A Delsarte–Yudin test of orthogonal simplices with 2, 5 and 5 vertices as a ground state of 1/r⁴ on S⁸

N = 12 classical particles lie on the unit sphere in ℝ⁹, and r is the chord between two. The energy E sums 1/r⁴ over all 66 pairs, and E₀ is its minimum. The candidate is the vertices of regular simplices of 2, 5 and 5 points, centred at 0 in mutually orthogonal subspaces.

Bounds are rounded outwards (lower ones down, upper ones up). Unlike other decimals, differences from a bound (also as percentages) use its printed value.

The simplices contain 1 pair with inner product −1 and 20 pairs with inner product −1/4, and the other 45 pairs are orthogonal.

With t = x·y = 1 − r²/2, a pair has f(t) = 1/(2 − 2t)². The zonal polynomials of S⁸ are P₁ = t, P₂ = (9t² − 1)/8, P₃ = (11t³ − 3t)/8, P₄ = (143t⁴ − 66t² + 3)/80, … Decimals are calculated from unrounded values, and then rounded.
t | partners n (mean) | f | P₂ | P₃ | P₄
−1 | 1/6 | 1/16 | 1 | −1 | 1
−1/4 | 10/3 | 4/25 | −7/128 | 37/512 | −29/4096
0 | 15/2 | 1/4 | −1/8 | 0 | 3/80
So E/N = ½ Σ n f = 387/320. The candidate's structure factors S_k = 1 + Σ n P_k are S₁ = 0, S₂ = 3/64, S₃ = 275/256, S₄ = 2917/2048, so it's a 1-design. Any configuration's S_k are sums of squares, and for h = Σ c_k P_k,
2E/N = 12c₀ − h(1) + Σ n (f − h) + Σ_(k≥1) c_k S_k.
A bound needs h ≤ f and c₁, c₂, … ≥ 0.

Interpolating f at its own −1, −1/4, −1/4, 0, 0 gives Newton coefficients 1/16, 13/100, 21/125, 31/125, 41/125, and h = 22469/66000 + (193/275) P₁ + (7591/9750) P₂ + (148/275) P₃ + (656/3575) P₄. It proves E₀/N ≥ 0.7713, and misses the candidate by (c₂S₂ + c₃S₃ + c₄S₄)/2 ≈ 0.438.

In an ideal 2-design, the 11 partners would have Σt = −1, Σt² = 1/3. Radau quadrature puts them at −1 and the root of 15t + 1, with weights 0.29, 10.71. The divided differences of f at −1, −1/15, −1/15 are
order 0: 1/16, 225/1024, 225/1024
order 1: 345/2048, 3375/8192
order 2: 4275/16384
Newton's products expand as
t + 1 = 1 + P₁
(t + 1)(t + 1/15) = 8/45 + (16/15) P₁ + (8/9) P₂
So h = 71/256 + (915/2048) P₁ + (475/2048) P₂. The slack f − h = (225/16384)(t + 1)(t + 1/15)²(27 − 19t)/(1 − t)² is nonnegative on [−1, 1). Hence E₀/N ≥ (12c₀ − h(1))/2 = (12 × 71/256 − 979/1024)/2, and
1.1860 ≤ E₀/N ≤ 1.2094.

These bounds differ by 0.0234, which is 2.0% of the 1.20 saved over random positions. Of the slack, 50.2% comes from t = −1/4, 26.5% from t = 0 and 23.3% from S₂. The candidate is not a ground state: numerical descent reaches a verified E/N ≤ 1.2071, which is below the candidate's E/N by 0.00228, or 9.7% of the gap. So 1.1860 ≤ E₀/N ≤ 1.2071.

Lower degrees give 1.155 (degree 1, contacts at −0.091).